Delsarte–Yudin bounds for 62 particles on the sphere S⁷ with the Riesz repulsion 1/r¹²

N = 62 classical particles lie on the unit sphere in ℝ⁸, and r is the chord between two. The energy E sums 1/r¹² over all 1891 pairs, and E₀ is its minimum.

Bounds are rounded outwards (lower ones down, upper ones up). Gaps come from the printed bounds, and shares of the gap are rounded so that they add up.

With t = x·y = 1 − r²/2, a pair has f(t) = 1/(2 − 2t)⁶. The zonal polynomials of S⁷ are P₁ = t, P₂ = (8t² − 1)/7, P₃ = (10t³ − 3t)/7, P₄ = (40t⁴ − 20t² + 1)/21, P₅ = (56t⁵ − 40t³ + 5t)/21, … By the addition theorem, each structure factor S_k = 1 + (1/31) Σ_pairs P_k(t) is a sum of squares. For h = Σ c_k P_k,
E = 1922 c₀ − 31 h(1) + Σ_pairs (f − h) + 31 Σ_(k≥1) c_k S_k,
so E₀ ≥ 1922 c₀ − 31 h(1) if h ≤ f and c₁, c₂, … ≥ 0.

Where should h touch f? The uniform moments are ⟨t^j⟩ = 0, 1/8, 0, 3/80, 0, … If S₁ to S_m vanished, a particle's 61 partners would have Σ t^j = 62⟨t^j⟩ − 1 = −1, 27/4, −1, 53/40, −1, … up to j = m. Rule m, the Gauss or Radau quadrature for these sums, puts w partners at each root t of a polynomial. As f's derivatives are nonnegative, its Hermite interpolant there is an h ≤ f. Each has c_k ≥ 0, and proves E₀ ≥ 31 Σ w f. The last column is the rule's own 1 + Σ w P_(m+1)(t), which no real configuration can make negative. All entries are calculated from the unrounded t and w.
m | polynomial | t (w) | f(t) | lower bound | S_(m+1)
1 | 61t + 1 | −0.016 (61) | 0.01417 | 26 | −7.7
2 | (t + 1)(240t − 23) | −1 (6.25), 0.096 (54.75) | 0.0002441, 0.02860 | 48.5 | −7.4
3 | 212t² + 28t − 23 | −0.402 (25.99), 0.270 (35.01) | 0.002058, 0.1032 | 113.6 | −0.88
4 | (t + 1)(230t² + 10t − 23) | −1 (0.71), −0.339 (28.54), 0.295 (31.75) | 0.0002441, 0.002715, 0.1275 | 127.9 | 0.63
At m = 5, 90t³ + 140t² + t − 14 has a root outside (−1, 1). Rule 4 has S₆ = 3.1, S₇ = 0.048, S₈ = 0.95, S₉ = 0.41, S₁₀ = 2.0, and nothing negative up to k = 18, so by duality those degrees add nothing.

For an explicit h of degree 4, round the nodes to −1, −0.3, −0.3, 0.3, 0.3 (doubled where h is tangent). Calculated unrounded and shown to 4 decimals, f's divided differences are
order 0: 0.0002, 0.0032, 0.0032, 0.1328, 0.1328
order 1: 0.0043, 0.0149, 0.216, 1.1384
order 2: 0.0152, 0.335, 1.5374
order 3: 0.246, 2.0039
order 4: 1.3522
h = 0.0002 + 0.0043(t + 1) + 0.0152(t + 1)(t + 0.3) + 0.246(t + 1)(t + 0.3)² + 1.3522(t + 1)(t + 0.3)²(t − 0.3)
= −0.0053 + 0.0356t + 0.6928t² + 2.0039t³ + 1.3522t⁴
= 0.132 + 0.6368 P₁ + 1.1978 P₂ + 1.4027 P₃ + 0.7099 P₄.
Here f − h = (t + 1)(t + 0.3)²(t − 0.3)² f⁽⁵⁾(ξ)/120 ≥ 0, h(1) = 4.079 and E₀ ≥ 127.

The best of 1000 numerical descents has, numerically, 11 kinds of site, with t from −0.999 to 0.406. Its verified energy gives 127.9 ≤ E₀ ≤ 140.8. Relative to the upper bound, the gap is 82% at degree 1, 66% at 2, 19% at 3 and 9.2% at 4.

Of the remaining gap of 12.9, Σ (f − h) supplies 56.4% (all shares are uncertified, and from unrounded values). Here the trial's pairs are assigned to the relaxed optimum's nearest shell in t:
r | partners, relaxed | partners, trial | share of gap
1.187 | 31.8 | 30.58 | 39.7%
1.636 | 28.5 | 29.58 | 14.6%
2.000 | 0.71 | 0.84 | 2.1%
The S_k supply 43.6%. Forbidding P_k at degree 4 adds the last column to the relative gap. A 0 means zero within the solvers' tolerance.
k | c_k | relaxed S_k | trial S_k | share of gap | loss
1 | 0.606 | 0 | 0.0093 | 1.4% | 89%
2 | 1.15 | 0 | 0.022 | 6.3% | 72%
3 | 1.30 | 0 | 0.025 | 7.8% | 56%
4 | 0.623 | 0 | 0.19 | 28.1% | 10%

No slack term can exceed the gap, so a ground state has every r ≥ 0.8 (by interval bounds on the last f − h; the trial's least is 1.090).